The transverse-field Ising model on a 7-site fragment of the body-centred cubic lattice, at Γ = 1.5

With Pauli matrices on 7 sites, H = C − Γ Σ Xᵢ and C = Σ J ZᵢZⱼ over 8 bonds:
J = 1 on 1–2, 1–3, 2–6, 2–7, 3–6, 3–7, 4–7, 5–7
Bound the lowest energy E₀.

Bounds are rounded outwards (lower ones down, upper ones up), and the values g(b) are rounded down before they are summed. Errors come from the printed bounds.

C is least, −8, in 2 configurations, such as {2,3,4,5} down. So −8 − 7×1.5 = −18.5 ≤ E₀ ≤ −10.5, the energy with every X = 1. Give each site half of its bonds' energy, of size at most ½Σ|J|. Xᵢ anticommutes with that, so E₀ ≥ −2×√(1.5² + 0.5²) − 2×√(1.5² + 1²) − 2×√(1.5² + 1.5²) − √(1.5² + 2²) ≥ −13.511.

No off-diagonal element is positive, so E₀ ≥ min Hψ/ψ over configurations, for any ψ > 0 (Barta). Take ψ = r^(C/2) with r = 0.745. If flipping site i raises C by 2bᵢ, then Hψ/ψ = Σ g(bᵢ) with g(b) = −b/2 − 1.5×0.745ᵇ, which is at least −2.463 at b = 4, −2.121 at 3, −1.833 at 2, −1.618 at 1, −1.5 at 0, −1.514 at −1, −1.703 at −2, −2.128 at −3, −2.87 at −4. The worst configuration at each value of C:
C | configurations | down spins of the worst | Hψ/ψ
−8 | 2 | {2,3,4,5} | g(4) + 2g(3) + 2g(2) + 2g(1) ≥ −13.607
−6 | 4 | {2,3,4} | 2g(3) + 3g(2) + g(1) + g(−1) ≥ −12.873
−4 | 8 | {1…5} | g(4) + g(2) + 4g(1) + g(−2) ≥ −12.471
−2 | 28 | {2,4,5} | g(3) + g(2) + 2g(1) + 2g(0) + g(−3) ≥ −12.318
0 | 44 | {1,6} | 2g(2) + 2g(1) + 2g(−1) + g(−4) ≥ −12.8
2 | 28 | {2} | g(3) + 2g(0) + 2g(−1) + g(−2) + g(−3) ≥ −11.98
4 | 8 | {1} | g(2) + 4g(−1) + g(−2) + g(−4) ≥ −12.462
6 | 4 | {4} | g(1) + g(−1) + 3g(−2) + 2g(−3) ≥ −12.497
8 | 2 | {} | 2g(−1) + 2g(−2) + 2g(−3) + g(−4) ≥ −13.56
So Barta's bound is E₀ ≥ −13.607.

The eigenvector certifies −12.21168 ≤ E₀ ≤ −12.21167. It has mean X ≈ 0.78, and weight ≈ 0.27 on the 2 minima of C. Optimized Barta and Rayleigh bounds, with sizes counted after symmetry, and errors from that upper end relative to the 1.71167 that it gains below −10.5:
  log ψ ∝ C (1 parameter): −13.596 (81%) and −12.102 (6.4%)
  a weight per bond (3 parameters): −13.435 (71%) and −12.109 (6.0%)
  + ZᵢZⱼ at distance 2 (8 parameters): −12.512 (18%) and −12.198 (0.80%)
  + all ZᵢZⱼ (9 parameters): −12.455 (14%) and −12.2039 (0.45%)
  + any function of each bᵢ (12 parameters): −12.293 (4.8%) and −12.2089 (0.16%)
Minimizing ⟨H⟩ subject only to ⟨O†O⟩ ≥ 0 needs no enumeration. It gives −12.410 (12%; 31 moments) with O spanned by 1 and single Paulis, −12.410 (12%; 44 moments) with bond ZZ too and −12.2189 (0.42%; 127 moments) with all bond strings.

The two simple lower bounds at other fields, each retuned:
Γ | anticommutation ≥ | r | Barta ≥ | E₀ ≤
0.25 | −8.24 | 0.44 | −8.37 | −8.12
1 | −10.91 | 0.671 | −11.05 | −9.88
3 | −22.73 | 0.8516 | −22.75 | −21.71
10 | −70.55 | 0.9514 | −70.55 | −70.20